Building the Kantorovich potential of six electrons on 13 sites of a triangular lattice

A finite lattice model has six electrons, at most one per site. Along two unit vectors at 60°, the sites are A (2,0), B (2,1), C (3,1), D (4,1), E (1,2), F (2,2), G (3,2), H (0,3), J (1,3), K (2,3), L (0,4), M (1,4), P (1,5):

   A
    B C D
   E F G
  H J K
   L M
      P

The gate-screened pair energy 100(1/r − 1/√(r² + 4)) is rounded to w = 55, 20, 15, 8, 6, 4, 3, 2 at squared distances r² = 1, 3, 4, 7, 9, 12, 13, 21. The mean occupations are ρ = A 0.7, B 0.6, C 0.7, D 0.5, E 0.7, F 0.4, G 0.3, H 0.4, J 0.1, K 0.2, L 0.6, M 0.5, P 0.3. A plan is a mixture of configurations (lists of occupied sites) with these means, and V is the least mean repulsion of any plan. No quantum state with these occupations has less.

The pair energies are
   B  C  D  E  F  G  H  J  K  L  M  P
A 55 20  8 20 15  8  8  8  6  4  3  2
B    55 15 55 55 20 15 20 15  8  8  3
C       55 20 55 55  8 15 20  6  8  4
D           8 20 55  4  8 15  3  6  3
E             55 15 55 55 20 20 15  6
F                55 20 55 55 15 20  8
G                    8 20 55  8 15  8
H                      55 15 55 20  8
J                         55 55 55 15
K                            20 55 20
L                               55 20
M                                  55

Given any potential u on the sites, call a configuration's repulsion minus its sum of u its net energy. If c is the lowest of the 1716 net energies, averaging gives V ≥ c + Σ u_i ρ_i. Start from the potential of ρ less the one unit of charge nearest the site (its own first), rounded: u = A 67, B 150, C 128, D 67, E 128, F 160, G 109, H 92, J 147, K 100, L 79, M 85, P 34. The lowest is BCGHJP, with c = 309 − 150 − 128 − 109 − 92 − 147 − 34 = −351, so V ≥ −351 + 617.9 = 266.9.

If every lowest configuration has at most k electrons in a set S, but ρ(S) > k, raising u on S by δ gains δ(ρ(S) − k), until a fuller configuration ties. Each step scans many sets for an S with a large gain. It lists the configurations that are lowest, then one that ties with them soonest and its present net energy.
1. S = CDEL has ρ = 2.5 but gets 1 from BCGHJP. ACDEKL has 4 there, at 245 − 67 − 128 − 67 − 128 − 100 − 79 = −324, so δ = 27/3 = 9. Now u = (67, 150, 137, 76, 137, 160, 109, 92, 147, 100, 88, 85, 34), c = −360, V ≥ 280.4.
2. S = BCEFGLM has ρ = 3.8 but gets 3 from ACDEKL, ACEGJP, BCGHJP. ACEGJL has 4 there, at 329 − 67 − 137 − 137 − 109 − 147 − 88 = −356, so δ = 4. Now u = (67, 154, 141, 76, 141, 164, 113, 92, 147, 100, 92, 89, 34), c = −372, V ≥ 283.6.
3. S = ABCDEHJLMP has ρ = 5.1 but gets 5 from ACDEKL, ACEGJL, ACEGJP, ACEGLP, BCEGLP, BCGHJP. BCDHJP has 6 there, at 283 − 154 − 141 − 76 − 92 − 147 − 34 = −361, so δ = 11. Now u = (78, 165, 152, 87, 152, 164, 113, 103, 158, 100, 103, 100, 45), c = −427, V ≥ 284.7.
4. S = EFH has ρ = 1.5 but gets 1 from ACDEKL, ACEGJL, ACEGJP, ACEGLP, BCDHJP, BCEGLP, BCGHJP. ABDFHM has 2 there, at 272 − 78 − 165 − 87 − 164 − 103 − 100 = −425, so δ = 2. Now u = (78, 165, 152, 87, 154, 166, 113, 105, 158, 100, 103, 100, 45), c = −429, V ≥ 285.7.
5. S = EH has ρ = 1.1 but gets 1 from ABDFHM, ACDEKL, ACEGJL, ACEGJP, ACEGLP, BCDHJP, BCEGLP, BCGHJP. ACEGHM has 2 there, at 278 − 78 − 152 − 154 − 113 − 105 − 100 = −424, so δ = 5. Now u = (78, 165, 152, 87, 159, 166, 113, 110, 158, 100, 103, 100, 45), c = −434, V ≥ 286.2.
6. S = BCEFJKM has ρ = 3.2 but gets at most 3 from ABDFHM, ACDEKL, ACEGHM, ACEGJL, ACEGJP, ACEGLP, BCDHJP, BCEGLP, BCGHJP. BCEKLP has 4 there, at 292 − 165 − 152 − 159 − 100 − 103 − 45 = −432, so δ = 2. Now u = (78, 167, 154, 87, 161, 168, 113, 110, 160, 102, 103, 102, 45), c = −440, V ≥ 286.6.
7. S = CFLM has ρ = 2.2 but gets at most 2 from ABDFHM, ACDEKL, ACEGHM, ACEGJL, ACEGJP, BCDHJP, BCEGLP, BCEKLP, BCGHJP. ACEFLP has 3 there, at 270 − 78 − 154 − 161 − 168 − 103 − 45 = −439, so δ = 1. Now u = (78, 167, 155, 87, 161, 169, 113, 110, 160, 102, 104, 103, 45), c = −442, V ≥ 286.8.
8. S = DEJMP has ρ = 2.1 but gets 2 from ABDFHM, ACDEKL, ACEFLP, ACEGHM, ACEGJL, ACEGLM, BCEGLP, BCEKLP. ACDEJM has 4 there, at 304 − 78 − 155 − 87 − 161 − 160 − 103 = −440, so δ = 2/2 = 1. Now u = (78, 167, 155, 88, 162, 169, 113, 110, 161, 102, 104, 104, 46), c = −444, V ≥ 286.9.

No set is short now, yet the lowest configurations still can't be mixed into ρ. Maximizing over all potentials at once, a linear program, gives u = (98, 187, 165, 88, 172, 168, 112, 138, 161, 101, 132, 104, 46), c = −511 and V ≥ 287. Its lowest configurations do yield a plan, which attains that bound:
probability | configuration | repulsion | sum of u
0.3 | ABDFHM | 272 | 783
0.1 | ACDEKL | 245 | 756
0.1 | ACEFLP | 270 | 781
0.1 | ACEGHM | 278 | 789
0.1 | ACEGJL | 329 | 840
0.1 | BCDELM | 337 | 848
0.1 | BCEGLP | 303 | 814
0.1 | BCEKLP | 292 | 803
Hence V = 0.3·272 + 0.1·245 + 0.1·270 + 0.1·278 + 0.1·329 + 0.1·337 + 0.1·303 + 0.1·292 = 287, which is 96.29 below the mean field, Σ_{i<j} w_ij ρ_i ρ_j = 383.29. Relative to that 96.29, the gap was 21% initially, 3.5% after step 2, 1.4% after step 4, 0.42% after step 6 and 0.10% after step 8.